Second-order bounds on the quadrupole moment Θ_zz of MgS⁺

MgS⁺ has a bond of 2.26 Å, with z pointing from Mg to S. Ĥ is the Coulomb Hamiltonian of 7 electrons (20 more are frozen) in 8 orbitals: 7σ² 8σ² 3π³ of Hartree–Fock (ROHF) in cc-pVTZ, and the 4 virtual combinations closest to the ANO-RCC-MB space. Its rounded integrals define a finite-basis problem, not the continuum one. Energies are in Eh, with totals counted from E(ROHF) = −596.903 Eh. The spin-averaged Fock levels are 7σ −1.050 (86% on S), 8σ −0.591 (81% on S), 3π −0.546/−0.380, 9σ −0.250 (91% on Mg), 4π −0.123/−0.122 and 10σ 0.020 (76% on Mg). Percentages are uncertified weights of orbitals on atoms and, below, of vectors in excitations i → a of the ROHF determinant (only the largest are listed).

ψ is the lowest of 588 ²B₂ states (in C₂v), and A is the quadrupole moment Θ_zz, ½Σq(3z² − r²) over all charges q, about the centre of nuclear charge (in ea₀²). Operators are projected on these states. Enclose ⟨A⟩ in ψ with a width quadratic in the error of the trial states φ: configuration interaction with at most a given number of unpaired electrons, the seniority. A sharp floor under the second level may be used. Bounds are rounded outwards. Widths are taken from the printed bounds; other table entries, intermediate steps and diagnostics use unrounded values.

As exceptions, shares of the width and ratios quoted in the text come from the printed numbers. The bound s on the sine of φ's angle to ψ is rounded up.

The one-electron matrix of A has the rounded eigenvalues −21.14, −8.14, −3.88, −3.8, −1.16, −1.04, −0.97, 0.53, and the nuclei and frozen electrons add 31.95. Filling the unrounded ones from either end with 4 up spins and 3 down spins gives A₋ = −38.2 ≤ A ≤ A₊ = 27.9. The second ²B₂ level (88% 8σ → 9σ), rounded down, is β = 0.107. A verified Cholesky factorization of Ĥ − β plus a rank-one term proves that only ψ lies below it (this step needs the whole matrix, and is not timed below). Let E and a be the means in φ, r = (Ĥ − E)φ, σ = ‖r‖ and f = (A − a)φ. By Temple and Eckart, the sine of φ's angle to ψ is at most s = σ/√(σ² + (β − E)²).

For x ⊥ φ, subtracting [Ĥ, |x⟩⟨φ| − |φ⟩⟨x|] from A leaves ⟨A⟩ unchanged since ψ is an eigenstate (the hypervirial theorem). In φ, the mean becomes a′ = a − 2⟨r, x⟩ and the spread ρ = ‖f − Kx‖, where K is Ĥ − E projected off φ. Splitting ψ along and across φ then puts ⟨A⟩ between a′ ∓ 2sρ + s²(A∓ − a′ ∓ 2σ‖x‖), and solving Kx ≈ f removes the term linear in s.

Seniority 5 has E = −0.0198 and σ = 0.009096, so s = 0.009096/√(0.009096² + 0.1268²) ≈ 0.0716. It has a = 11.846, ‖f‖ = 6.839 and ⟨r, f⟩ = 0.000139. On f, K has mean 0.37481 and root mean square 0.40376, so the best multiple is x = (0.37481/0.40376²) f = 2.30 f, with ρ = 6.839×√(1 − (0.37481/0.40376)²) ≈ 2.54. With x minimizing ρ among m vectors f, Kf, …:
m | ms | ρ | ‖x‖ | a′ | 2sρ | lower | upper
0 | – | 6.84 | 0 | 11.846 | 0.979 | 10.6 | 13.0
1 | 3 | 2.54 | 15.7 | 11.845 | 0.364 | 11.2 | 12.3
2 | 9 | 1.83 | 18.0 | 11.840 | 0.261 | 11.32 | 12.19
4 | 15 | 1.23 | 20.7 | 11.844 | 0.177 | 11.40 | 12.11
8 | 21 | 0.383 | 25.0 | 11.843 | 0.0548 | 11.52 | 11.99
16 | 28 | 0.0356 | 25.8 | 11.843 | 0.00510 | 11.57 | 11.94
32 | 41 | 0.000147 | 25.8 | 11.843 | 2.11×10⁻⁵ | 11.58 | 11.93

At m = 16 the bounds are 11.843 − 0.00510 − 0.00512×(50.04 + 0.47) and 11.843 + 0.00510 + 0.00512×(16.06 + 0.47). The two terms in ρ are then 2.8% of the width, against 82% at m = 0. The last x is 54% 8σ → 9σ, 28% 8σ → 10σ and 6.3% 3π → 4π, and its largest contribution to a′ − a is −0.0022 (7σ 8σ 3π → 9σ 4π 10σ).

Diagonalization gives 11.84, from which these errors are counted. Each row uses the first m within 15% of its best width, and the last column divides its width by 0.326, the distance from ROHF's 12.169 to the uncertified true 11.843 (A₋ or A₊ marks a bound no better than that):
φ | dimension | σ | s | error of a | of the last a′ | width at m = 0 | m used | lower | upper | relative width
ROHF | 1 | 0.117 | 0.738 | 0.33 | 0.29 | 53 | 1 | −21 | 26 | 140
seniority 1 | 70 | 0.0988 | 0.662 | 0.26 | 0.28 | 46 | 2 | −14 | 23 | 110
seniority 3 | 350 | 0.0667 | 0.485 | 0.12 | 0.068 | 30 | 4 | −2 | 18 | 61
seniority 5 | 560 | 0.00910 | 0.0716 | 0.0027 | 0.00048 | 2.4 | 16 | 11.57 | 11.94 | 1.1

From seniority 1 to seniority 5, s falls 9.2-fold, the plain width 19-fold and the corrected one 100-fold. The ROHF value, 12.169, is first excluded by seniority 5, and that proves that correlation in this space lowers ⟨A⟩ by 0.23 to 0.59 ea₀². ⟨A⟩ is positive, as seniority 5 is the first to prove. Of the uncertified shift, −0.326, changes of occupation (chiefly 8σ −0.052, 3π −0.020, 9σ +0.040, 4π +0.022 and 10σ +0.015) supply −0.508. The other 0.182 is off-diagonal, A_pq times the density matrix, with its largest terms from 9σ–10σ (2×8.36×0.0199 ≈ 0.33), 8σ–9σ (2×0.979×(−0.0879) ≈ −0.17) and 3π–4π (2×1.14×0.0441 ≈ 0.10).

Changing Mg–S from 2.26 Å, with new orbitals, seniority 5 gives:
Mg–S | ROHF | range | s | m | ρ | a′ | lower | upper
2.00 Å | 9.82 | [−35.2, 25.6] | 0.064 | 16 | 0.017 | 9.70 | 9.51 | 9.78
2.60 Å | 15.22 | [−42.2, 31.6] | 0.079 | 16 | 0.11 | 14.11 | 13.74 | 14.25
3.10 Å | 19.54 | [−48.5, 38] | 0.076 | 32 | 0.0043 | 15.93 | 15.54 | 16.06
3.60 Å | 23.6 | [−56, 46] | 0.049 | 32 | 0.0039 | 17.95 | 17.77 | 18.02

So ⟨A⟩ rises at each step from 2.00 Å to 3.60 Å.